An infinite trigonal-prismatic (1H) layer of SiS₂, with a cell of 6.3 bohr and model ions

The sheet has two axes of 6.3 bohr at 120°, and each cell holds Si at (0, 0, 0) and S at (1/3, 2/3, 2.65), (1/3, 2/3, −2.65), given as two fractions of those axes and a height z in bohr. The atoms are clamped model ions, with Z = 4, r_c = 1 for Si, and Z = 6, r_c = 0.8 for S. They repel as point charges, and attract an electron by −Z[erf(2r/r_c + 2) + erf(2r/r_c − 2)]/2r. Electrons, N = 16 per cell, move in all of three-dimensional space with kinetic energy p²/2 and repulsion 1/r (atomic units). Bound the ground-state energy per cell, e, in the limit of large periodic supercells.

Bounds are rounded outwards (lower ones down, upper ones up). Gaps and percentages come from the printed numbers.

From below. Replace the repulsion by erf(r/s)/r with s = 1.4, which is smaller and has a positive Fourier transform. Its energy then lies above its tangent at any reference charge (Onsager). Neutralize each ion by Gaussian clouds ∝ exp(−r²/w²), with the charges Si 4 (w = 2.3); S 6 (w = 1.7). The electrons become independent, and a cloud of charge q adds q erf(r/√(w² + s²))/r to its ion's potential, which makes it short-ranged:

r | 0.4 | 0.8 | 2 | 3 | 4
Si | 1.2 | 0.20 | −0.58 | −0.15 | −0.036
S | 1.9 | −0.81 | −0.60 | −0.11 | −0.015

The constants per cell are −N/(s√π) = −6.448 for the electrons' self-energy, −17.150 for the clouds', and 1.658 from the leftover repulsions Σqq′ erfc(d/√(w² + w′² + s²))/d between sites at distance d. They come from these pairs, at unrounded d:

pair | d | number per cell | energy
Si–S | 4.500 | 6 | 1.461
S–S | 5.300 | 1 | 0.048
Si–Si | 6.300 | 3 | 0.090
S–S | 6.300 | 6 | 0.047
Si–S | 7.742 | 6 | 0.011
others | – | – | 0.001

Neumann walls can only lower the levels, so cut space at a centred slab of thickness 15. Outside it the potential exceeds −0.0024, so nothing there lies below the Fermi level, −0.0923. Each screened ion's potential is negative from the walls on, so adding its mirror images lowers the potential inside and makes it periodic. Those bands are certified with 1907 cosine and plane waves, where a Schur complement for the others costs 0.0061, and on 100 k-points, where concavity in k costs 0.035. With both allowances they sum to at least −5.622, and the occupied ones, with all but the farthest waves' part of that complement, are:

band | parity | near k = 0 | sampled range | electrons | energy
1 | even in z | −0.758 | −0.758 to −0.694 | 2 | −1.435
2 | odd in z | −0.676 | −0.676 to −0.630 | 2 | −1.292
3 | even in z | −0.356 | −0.439 to −0.355 | 2 | −0.801
4 | even in z | −0.165 | −0.326 to −0.165 | 2 | −0.562
5 | odd in z | −0.158 | −0.298 to −0.155 | 2 | −0.499
6 | even in z | −0.165 | −0.271 to −0.165 | 2 | −0.470
7 | odd in z | −0.092 | −0.216 to −0.092 | 2 | −0.309
8 | odd in z | −0.092 | −0.127 to −0.092 | 2 | −0.217
The energies total −5.585. Concavity, the farthest waves and rounding take off another 0.037.

From above. Take Bloch orbitals that vanish on the walls (1810 waves, periodic parts frozen around each of 25 k-points). Confining the electric field to the slab can only raise its energy (Thomson), which bounds the electrostatics by an Ewald sum over mirror images, whose cores only repel. The freezing damps exchange at separation r by no more than a factor 1 − (r/15)², and what lies beyond is negative and dropped.

trial state | kinetic | ions and Hartree ≤ | exchange ≤ | e ≤ | time
unpolarized | 8.372 | −26.163 | −4.786 | −22.57 | 35 s

The lower bound depends on the clouds as follows, each with its own s. The sums list the three constants in the order above, and gaps are relative to the trial state's exchange energy.

clouds | s | constants + bands | e ≥ | gap to −22.57, over 4.786 | time
points (w = 0) | 2.2 | −4.103 − 22.568 + 0.129 − 4.261 | −30.81 | 172% | 5 s
Si 4 (w = 2.3); S 6 (w = 1.7) | 1.4 | −6.448 − 17.150 + 1.658 − 5.622 | −27.57 | 104% | 6 s
Si 2.1 (w = 2.2) + 1.9 (w = 2.3); S 3.4 (w = 1.7) + 2.6 (w = 1.6) | 1.4 | −6.448 − 17.483 + 1.501 − 5.132 | −27.57 | 104% | 6 s

At fixed clouds, s trades two losses, measured here in the best trial state: the dropped repulsion erfc(r/s)/r, mirror images included, and the energy of the density's fluctuations about its mean.

s | dropped repulsion | fluctuations | constants + bands | e ≥
0.63 | 0.377 | 9.87 | −14.329 − 19.069 + 1.040 − 1.631 | −33.99
0.98 | 0.936 | 5.12 | −9.211 − 18.304 + 1.248 − 2.794 | −29.07
1.4 | 1.96 | 2.82 | −6.448 − 17.150 + 1.658 − 5.622 | −27.57
1.8 | 3.28 | 1.79 | −5.015 − 15.954 + 2.250 − 9.316 | −28.04
2.1 | 4.48 | 1.35 | −4.299 − 15.057 + 2.850 − 12.459 | −28.97

The walls can also be moved in. The spreads are the electrons' uncertified rms z.

slab | potential outside ≥ | e ≥ (Neumann) | spread | e ≤ (Dirichlet) | spread
11 | −0.15 | −27.80 | some at the floor | −22.28 | 2.55
13 | −0.022 | −27.60 | 2.67 | −22.53 | 2.62
15 | −0.0024 | −27.57 | 2.65 | −22.57 | 2.65

So −27.57 ≤ e ≤ −22.57, a gap of 0.313 per electron. Per cell it is 104% of the trial exchange energy and 22% of the upper bound's size. Narrowing the slab to 11 costs 0.23 below and 0.29 above, and there the proved floor outside, which is not sharp, limits the Fermi level. At s = 1.4 the two losses make up 39.2% and 56.4% of the gap, and the band sum's allowances 0.8%, which leaves 3.6% for the rest.